Grand potential of free fermions on the stacked honeycomb lattice with two types of bond at T = 1

The infinite stacked honeycomb lattice has sites A and B in each cell (r₁,r₂,r₃). With a bare letter meaning cell 0, the bonds of type 1 are the translates of A–A(0,0,1), A–B, A–B(−1,0,0) and B–B(0,0,1); those of type 2 are the translates of A–B(0,−1,0). Spinless fermions hop with the one-particle matrix h, whose elements are −2 on type 1 and −1 on type 2, at zero chemical potential. With Boltzmann's constant 1, bound W = −T ln 2 − Ω, where Ω is the grand potential per site.

Bounds are rounded outwards (lower ones down, upper ones up), and the gaps between them come from the printed numbers.

Over h's eigenvalues ε, Ω = ⟨ε⟩/2 − T⟨ln 2cosh(ε/2T)⟩. So W is the mean of g(x) = ln cosh((1/2)√x) over the spectrum of x = h². As a sum of T ln(1 + x/ν²) over Matsubara frequencies ν, g has derivatives of alternating sign. The largest absolute row sum of h is 9, so x ≤ 81.

Summing the squares in a row of hᵏ gives the diagonal of h²ᵏ.
h²: 4×2² + 1² = 17; h⁴: 17² + 4×8² + 6×4² + 4×2² = 657; h⁶: 2×78² + 2×76² + 41² + 8×24² + 10×12² + 7×8² + 2×4² + 2×2² = 31937; h⁸: 657² + 4×416² + 2×280² + 2×272² + 2×232² + 4×148² + 4×96² + 14×64² + 8×48² + 6×32² + 12×16² + 2×8² + 4×4² = 1745953.

For k = 0, 1, …, the moments mₖ = ⟨xᵏ⟩ begin 1, 17, 657, 31937, 1745953, 102844017, 6381756849, 411477820449. The means of (81 − x)xᵏ begin 64, 720, 21280, 840944, 38578176, 1948608528.

A Gauss, Radau or Lobatto rule replaces the spectrum by a few weighted nodes with the same moments up to order K, fixing none, one or both ends of x's range as nodes. The others are the roots of a polynomial that is orthogonal under the weight which vanishes at those ends. The rule integrates a Hermite interpolant of g, whose remainder has one sign, so rules with a node at 0 give lower bounds and the others upper bounds.
K = 1: Lobatto gives (64/81) g(0) + (17/81) g(81), so W ≥ 0.798.
   Gauss gives g(17), so W ≤ 1.385.
K = 2: Radau gives (368/657) g(0) + (289/657) g(657/17), so W ≥ 1.063.
   Radau gives (256/279) g(45/4) + (23/279) g(81) ≈ 0.9343 + 0.3138, so W ≤ 1.249.
K = 3: Lobatto gives 0.4894 g(0) + 0.4735 g(266/9) + 0.03709 g(81) ≈ 0 + 0.961 + 0.141, so W ≥ 1.102.
   Gauss, from the roots of 23x² − 1298x + 6955, gives 0.7524 g(5.995) + 0.2476 g(50.44) ≈ 0.462 + 0.708, so W ≤ 1.170.
K = 4: Radau, from the roots of 6955x² − 543662x + 7944947, gives 0.41185 g(0) + 0.44660 g(19.46) + 0.14155 g(58.71) ≈ 0 + 0.681 + 0.444, so W ≥ 1.125.
   Radau, from the roots of 3295x² − 150386x + 596255, gives 0.6798 g(4.386) + 0.2998 g(41.25) + 0.02038 g(81) ≈ 0.320 + 0.755 + 0.078, so W ≤ 1.153.
K = 5: Lobatto, from the roots of 596255x² − 38597650x + 444362399, gives 0.37055 g(0) + 0.42289 g(14.98) + 0.19413 g(49.75) + 0.012427 g(81) ≈ 0 + 0.534 + 0.550 + 0.047, so W ≥ 1.131.
   Gauss, from the roots of 51127x³ − 5020113x² + 116170377x − 309525167, gives 0.6007 g(3.055) + 0.3139 g(30.80) + 0.08544 g(64.33) ≈ 0.2050 + 0.6547 + 0.2834, so W ≤ 1.144.

Gaps are relative to the last row's midpoint, W ≈ 1.14, and some odd K are skipped.
K | W ≥ | W ≤ | gap/W
6 | 1.1352 | 1.1404 | 0.46%
7 | 1.1365 | 1.1388 | 0.20%
8 | 1.1372 | 1.1383 | 0.096%
10 | 1.13759 | 1.13781 | 0.019%
12 | 1.137674 | 1.137721 | 0.0041%
14 | 1.137692 | 1.137703 | 0.00096%
These rules and 14 exact moments took 0.2 s. The high-temperature series begins with about 2.125 − 3.422 + 11.09 − 46.01 ≈ −36.22, with growing terms. Over a range of T, K = 8 gives:
T | W ≥ | W ≤
4 | 0.486438 | 0.486439
2 | 0.812168 | 0.812175
1 | 1.1372 | 1.1383
1/2 | 1.365 | 1.381
1/4 | 1.491 | 1.536

The derivatives of ½√x tanh(√x/2T) and of √x alternate too. At K = 14, the first gives the energy −1.55146 ≤ ⟨H − μN⟩ ≤ −1.55134 per site, hence for the entropy s = (⟨H − μN⟩ − Ω)/T, 0.27937 ≤ s ≤ 0.27952. The second gives −1.690 ≤ Ω ≤ −1.652 at T = 0.